Sharing out the kinetic energy in BeHe₂H₄¹¹⁺ as a piece of the face-centred cubic lattice

Nuclei 1–7, of charges 1, 2, 1, 4, 2, 1, 1, are fixed at (0,0,1), (0,1,0), (0,1,2), (1,1,1), (2,0,1), (2,1,0) and (2,2,1), in units of 0.6/√2. An electron in ℝ³, at distances r₁, …, r₇ from them, has H = −½Δ − 1/r₁ − 2/r₂ − 1/r₃ − 4/r₄ − 2/r₅ − 1/r₆ − 1/r₇ in atomic units. How well do fragments of fewer than 7 nuclei bound its ground energy E from below?

Bounds are rounded outwards (lower ones down, upper ones up). Gaps, and the percentages of them closed, come from the printed bounds.

The point group C₂ makes the sites within {1,6}, {2,5} and {3,7} equivalent. The distances are
site | to 1 | to 2 | to 3 | to 4 | to 5 | to 6 | to 7
1 | 0 | 0.6 | 0.6 | 0.6 | 0.849 | 1.04 | 1.2
2 | 0.6 | 0 | 0.849 | 0.6 | 1.04 | 0.849 | 1.04
3 | 0.6 | 0.849 | 0 | 0.6 | 1.04 | 1.2 | 1.04
4 | 0.6 | 0.6 | 0.6 | 0 | 0.6 | 0.6 | 0.6

If H is an average of Hamiltonians with charges on fewer sites, E is at least the average of their ground energies, since H's ground state is a trial state for each of these fragments. If each fragment's weight is shared among its images under C₂, it's enough to match the total charges 2 on {1,6}, 4 on {2,5}, 2 on {3,7} and 4 on {4}. Single atoms do best with charge 12 each and the weights 1/6, 1/3, 1/6 and 1/3, which gives E ≥ −72. For more sites, a search with linear programs picks weights, and charges in steps of 0.5. Beyond pairs it skips some sets of sites, favouring the most spread out. Pairs are certified in spheroidal coordinates, larger fragments by Birman–Schwinger.

With nearest-neighbour pairs:
−½Δ − 6/r₁ − 6/r₂ (sites 0.6 apart) ≥ −30.08, weight 1/3
−½Δ − 6/r₂ − 6/r₄ (sites 0.6 apart) ≥ −30.08, weight 1/3
−½Δ − 6/r₃ − 6/r₄ (sites 0.6 apart) ≥ −30.08, weight 1/3
The charges add up: (1/3)(6) = 2 on {1,6}; (1/3)(6) + (1/3)(6) = 4 on {2,5}; (1/3)(6) = 2 on {3,7}; (1/3)(6) + (1/3)(6) = 4 on {4}. So E ≥ −(1/3)(30.08) − (1/3)(30.08) − (1/3)(30.08) ≥ −30.08.

With all pairs:
−½Δ − 6/r₁ − 6/r₇ (sites 1.2 apart) ≥ −23.18, weight 1/3
−½Δ − 6/r₂ − 6/r₄ (sites 0.6 apart) ≥ −30.08, weight 2/3
The charges add up: (1/3)(6) = 2 on {1,6}; (2/3)(6) = 4 on {2,5}; (1/3)(6) = 2 on {3,7}; (2/3)(6) = 4 on {4}. So E ≥ −(1/3)(23.18) − (2/3)(30.08) ≥ −27.78.

With triples:
−½Δ − 4/r₁ − 4/r₄ − 4/r₇ (sites 0.6, 1.2, 0.6 apart) ≥ −21.89, weight 1/2
−½Δ − 4/r₂ − 4/r₄ − 4/r₅ (sites 0.6, 1.04, 0.6 apart) ≥ −22.30, weight 1/2
The charges add up: (1/2)(4) = 2 on {1,6}; (1/2)(8) = 4 on {2,5}; (1/2)(4) = 2 on {3,7}; (1/2)(4) + (1/2)(4) = 4 on {4}. So E ≥ −(1/2)(21.89) − (1/2)(22.30) ≥ −22.10.

With quadruples:
−½Δ − 3.5/r₁ − 4/r₄ − 2.5/r₅ − 2.5/r₇ (sites 0.6, 0.849, 1.2, 0.6, 0.6, 0.849 apart) ≥ −22.48, weight 4/7
−½Δ − 3/r₂ − 1/r₃ − 4/r₄ − 3/r₅ (sites 0.849, 0.6, 1.04, 0.6, 1.04, 0.6 apart) ≥ −19.94, weight 1/7
−½Δ − 3/r₂ − 1.5/r₃ − 4/r₄ − 3/r₅ ≥ −20.73, weight 2/7
The charges add up: (4/7)(3.5) = 2 on {1,6}; (4/7)(2.5) + (1/7)(6) + (2/7)(6) = 4 on {2,5}; (4/7)(2.5) + (1/7)(1) + (2/7)(1.5) = 2 on {3,7}; (4/7)(4) + (1/7)(4) + (2/7)(4) = 4 on {4}. So E ≥ −(4/7)(22.48) − (1/7)(19.94) − (2/7)(20.73) ≥ −21.62.

All 7 nuclei together, with 9 Sturmian shells each, give −21.30 ≤ E ≤ −21.19 in 1.1 s. Gaps are measured from −21.19.
fragments | site sets tried | lower | gap/(−E) | previous gap closed | added time
atoms | 4 | −72 | 240% | – | –
nearest-neighbour pairs | 5 | −30.08 | 42% | 83% | 90 ms
all pairs | 12 | −27.78 | 31% | 26% | 0.4 s
triples | 12 | −22.10 | 4.3% | 86% | 5.8 s
quadruples | 10 | −21.62 | 2.0% | 53% | 45 s

By weight, the chosen pairs are 0.800 apart, against 0.809 over all 21 pairs. Searching again without one pair and its equivalents takes −27.78 to −28.10 for {1,7} and −28.10 for {2,4}. The pair bound lets each fragment choose its own state, with these uncertified moments:
state | ⟨−½Δ⟩ | ⟨1/r⟩ at 1,6 | ⟨1/r⟩ at 2,5 | ⟨1/r⟩ at 3,7 | ⟨1/r⟩ at 4
{1,7}, charges 6, 6 | 17.2 | 3.37 | – | 3.37 | –
{2,4}, charges 6, 6 | 16.1 | – | 3.84 | – | 3.84
all 7 | 8.8 | 1.70 | 1.73 | 1.59 | 4.14
On average they pay 16.5 of kinetic energy for 44.3 of attraction, where the real state pays 8.8 for 30.0.